Nine impenetrable particles of unequal masses

Point particles of masses 1, 1, 3, 1, 1, 1, 1, 1 and 3 keep that order in a hard box of length 1. H = −Σ(1/mᵢ)∂ᵢ², and ψ vanishes at every contact, so this is a billiard in a 9-simplex. Bound its ground energy E, in units of π².

Bounds are rounded outwards (lower ones down, upper ones up). Percentages come from the printed bounds.

Equal masses m are free fermions with E = 285/m, and adding mass lowers E, so 95 ≤ E ≤ 285.

Let s₀, …, s₉ be the gaps. Their product φ is positive, and its local energy Hφ/φ, whose minimum is a lower bound (Barta), is 2/(s₀s₁) + 2/(s₁s₂) + 2/(3s₂s₃) + 2/(s₃s₄) + 2/(s₄s₅) + 2/(s₅s₆) + 2/(s₆s₇) + 2/(s₇s₈) + 2/(3s₈s₉). Apply AM–GM with the weights (8, 7, 3, 7, 6, 6, 6, 6, 5)/54. The resulting monomial is least at s = (8, 15, 10, 10, 13, 12, 12, 12, 11, 5)/108, so π²E ≥ 8×54³/(5⁵·6²⁴·7¹⁴·8¹⁶·9³·10²⁰·11¹¹·12³⁶·13¹³·15²⁰)^(1/54), or E ≥ 141.2.

Dropping the kinetic energy of every (k + 1)-th particle turns it into a wall that may stand anywhere. A block between walls costs e/length², and by Hölder the blocks together cost at least (Σ∛e)³. Unequal blocks are triangles and tetrahedra, certified by finite elements. Their e and all cube roots are rounded down.

k | frozen particles | blocks' masses and e | cost
1 | 1, 3, 5, 7, 9 | (1) 1; (1) 1; (1) 1; (1) 1 | (1 + 1 + 1 + 1)³ ≥ 64.00
1 | 2, 4, 6, 8 | (1) 1; (3) 1/3; (1) 1; (1) 1; (3) 1/3 | (1 + 0.693 + 1 + 1 + 0.693)³ ≥ 84.37
2 | 1, 4, 7 | (1, 3) 3.111; (1, 1) 5; (1, 3) 3.111 | (1.459 + 1.709 + 1.459)³ ≥ 99.06
2 | 2, 5, 8 | (1) 1; (3, 1) 3.111; (1, 1) 5; (3) 1/3 | (1 + 1.459 + 1.709 + 0.693)³ ≥ 114.8
2 | 3, 6, 9 | (1, 1) 5; (1, 1) 5; (1, 1) 5 | (1.709 + 1.709 + 1.709)³ ≥ 134.7
3 | 1, 5, 9 | (1, 3, 1) 10.83; (1, 1, 1) 14 | (2.212 + 2.410)³ ≥ 98.73
3 | 2, 6 | (1) 1; (3, 1, 1) 10.12; (1, 1, 3) 10.12 | (1 + 2.163 + 2.163)³ ≥ 151.0
3 | 3, 7 | (1, 1) 5; (1, 1, 1) 14; (1, 3) 3.111 | (1.709 + 2.410 + 1.459)³ ≥ 173.5
3 | 4, 8 | (1, 1, 3) 10.12; (1, 1, 1) 14; (3) 1/3 | (2.163 + 2.410 + 0.693)³ ≥ 146.0

Each particle moves in k of its k + 1 rows, so E ≥ 64.00 + 84.37 ≥ 148.3, E ≥ (99.06 + 114.8 + 134.7)/2 ≥ 174.2 and E ≥ (98.73 + 151.0 + 173.5 + 146.0)/3 ≥ 189.7. From above, try Πsᵃ, with a power a for each gap.

gap | adjacent Σ1/m | a | Σ(1/m)/(2a − 1) | mean s
s₀ | 1 | 5/4 | 2/3 | 3.5/37 = 0.095
s₁ | 1 + 1 = 2 | 3/2 | 1 | 4/37 = 0.108
s₂ | 1 + 1/3 = 4/3 | 5/4 | 8/9 | 3.5/37 = 0.095
s₃ | 1/3 + 1 = 4/3 | 5/4 | 8/9 | 3.5/37 = 0.095
s₄ | 1 + 1 = 2 | 3/2 | 1 | 4/37 = 0.108
s₅ | 1 + 1 = 2 | 3/2 | 1 | 4/37 = 0.108
s₆ | 1 + 1 = 2 | 3/2 | 1 | 4/37 = 0.108
s₇ | 1 + 1 = 2 | 3/2 | 1 | 4/37 = 0.108
s₈ | 1 + 1/3 = 4/3 | 5/4 | 8/9 | 3.5/37 = 0.095
s₉ | 1/3 | 1 | 1/3 | 3/37 = 0.081

With Σ(2a + 1) = 37 and the fourth column's sum, Dirichlet's integral gives π²E ≤ 36×35×(26/3)/4. A polynomial factor improves on it:

degree | terms | E ≤ | excess over 189.7 | time
0 | 1 | 276.7 | 46% | 8 ms
1 | 10 | 271.7 | 43% | 9 ms
2 | 55 | 252.1 | 33% | 20 ms
3 | 220 | 246.7 | 30% | 0.1 s

So 189.7 ≤ E ≤ 246.7, where the lower bound is that of k = 3. The last trial state has the mean gaps (0.088, 0.110, 0.096, 0.097, 0.112, 0.112, 0.112, 0.111, 0.097, 0.065).